Deep tunnelling of CD₃ in methyl glycolate

The CD₃ group of methyl glycolate (SMILES COC(=O)CO), with the dihedrals O(terminal)–C–C–O near 0°, C–C–O–H near 0° and O–C–O–C near 0°, turns about its C–O bond. In cm⁻¹, on 2π-periodic functions,

H = −2.89 d²/dφ² + V, V = 395(1 − cos 3φ)/2 + 16(1 − cos 6φ)/2.

V was fitted to MP2/def2-TZVP energies along a relaxed scan, and F = 2.89 comes from the reduced moment of inertia; the rounded numbers define H.

The ground state, of energy E₀, has period 2π/3. The lowest level whose state gains a phase exp(2πi/3) over that angle lies higher by δ. Bound δ without subtracting two energies. All claims are about this model, not about experiment.

Bounds on E₀, δ and the integrals M and R are rounded outwards (lower ones down, upper ones up), but the tabulated q± and ψ± to the nearest. Ratios, percentages and bounds on δ come from the printed numbers.

Put θ = 3φ, let ψ be the ground state, and write M = ∫ψ² dθ and R = ∫ψ⁻² dθ over one period. Write the other state as fψ, with f(θ + 2π) = exp(2πi/3)f(θ). Then δ = min 26.01∫ψ²|f′|²/∫ψ²|f|². Over any period f changes by √3|f|, so by Cauchy–Schwarz 3|f|² ≤ R∫ψ²|f′|², and δ ≥ 78.03/(MR). Since 4·16 < 395, V rises all the way from θ = 0 to π, and ψ falls. Now try f = 1 + (exp(2πi/3) − 1)t, with t(θ) = R⁻¹∫₀^θ ψ⁻². It has |f|² = 1 − 3t(1 − t), and ψ²t ≤ θ/R up to π, so ∫ψ²|f|² ≥ M − 3π²/R and δ ≤ 78.03/(MR − 3π²).

A rough E₀ is enough. With c = cos θ, exp(1.95c) has local energy 114.597 − 146.7805c + 82.90302c² ≥ 49.6, which is Barta's lower bound. The state cos^8(θ/2) has ⟨c⟩ = 8/9 and energy 26.01·8²/60 + 395/18 + 16·17/(9·10) ≈ 27.74 + 21.94 + 3.02. So 49.6 ≤ E₀ ≤ 52.8.

Start at the barrier top with ψ = 1, ψ′ = 0, and follow ψ″ = qψ, q = (V − E₀)/26.01, into the well. By Sturm's comparison a larger q makes ψ larger. On 6 steps of 30°, use q₊ = (max V − 49.6)/26.01 or q₋ = (min V − 52.8)/26.01, with values of ψ± at each step's end:

θ | V | q₋ | q₊ | ψ₋ | ψ₊
180° to 150° | 395.0 to 372.5 | 12.29 | 13.28 | 3.21 | 3.44
150° to 120° | 372.5 to 308.3 | 9.821 | 12.42 | 17.1 | 21.7
120° to 90° | 308.3 to 213.5 | 6.178 | 9.944 | 70.5 | 119
90° to 60° | 213.5 to 110.8 | 2.228 | 6.301 | 196 | 498
60° to 30° | 110.8 to 30.5 | −0.8589 | 2.351 | 338 | 1410
30° to 0° | 30.5 to 0.0 | −2.030 | −0.7359 | held | 2480

The first entries are cosh(3.506π/6) and cosh(3.644π/6). ψ₋ is held constant from the step on which it would turn down, since the true ψ keeps rising. Integrating exactly, M ≤ 2∫ψ₊² ≤ 5210000 and R ≤ 2∫ψ₋⁻² ≤ 0.573, which already proves δ ≥ 2.61×10⁻⁵ cm⁻¹. The table refines the steps, and its starred rows use 52.295 ≤ E₀ ≤ 52.296, from 11 plane waves and a Schur complement.

steps | M | R | δ | upper/lower | time
6 | [219000, 5210000] | [0.549, 0.573] | [2.61×10⁻⁵, 0.000650] | 25 | 1 ms
20 | [729000, 2040000] | [0.5503, 0.5564] | [6.87×10⁻⁵, 0.000195] | 2.8 | 2 ms
100 | [1050000, 1440000] | [0.5511, 0.5544] | [9.77×10⁻⁵, 0.000135] | 1.38 | 8 ms
500 | [1130000, 1350000] | [0.5513, 0.5542] | [0.000104, 0.000126] | 1.21 | 30 ms
2500 | [1150000, 1330000] | [0.5514, 0.5541] | [0.000105, 0.000124] | 1.18 | 200 ms
2500* | [1175500, 1184100] | [0.553613, 0.553639] | [0.00011902, 0.00011991] | 1.0075 | 200 ms
20000* | [1179200, 1180400] | [0.5536244, 0.5536284] | [0.00011940, 0.00011954] | 1.0012 | 1.3 s

At 2500 steps the rough E₀ accounts for 95% of ln(upper/lower). In the end E₀ is known to 0.001 cm⁻¹ and δ to 1.4×10⁻⁷, or 0.12% of itself; subtraction would need both levels to 9 digits (uncertified, it gives 0.00011946). Half a tunnelling period of the CD₃ group in methyl glycolate is about 1.4×10⁻⁷ s. Mathieu's deep-well formula 156.06·√(2/π)·s^(3/4)·exp(−4√s), with s = 395/26.01 ≈ 15.1865 and the term 16(1 − cos 6φ)/2 ignored, gives 0.000163, or 1.37 times the lower bound.

Gaps and ratios use the printed bounds unless stated. Intermediate decimals and uncertified values are each rounded from full precision. The final bounds are the row with 20000 steps, and the worked staircase is the first row.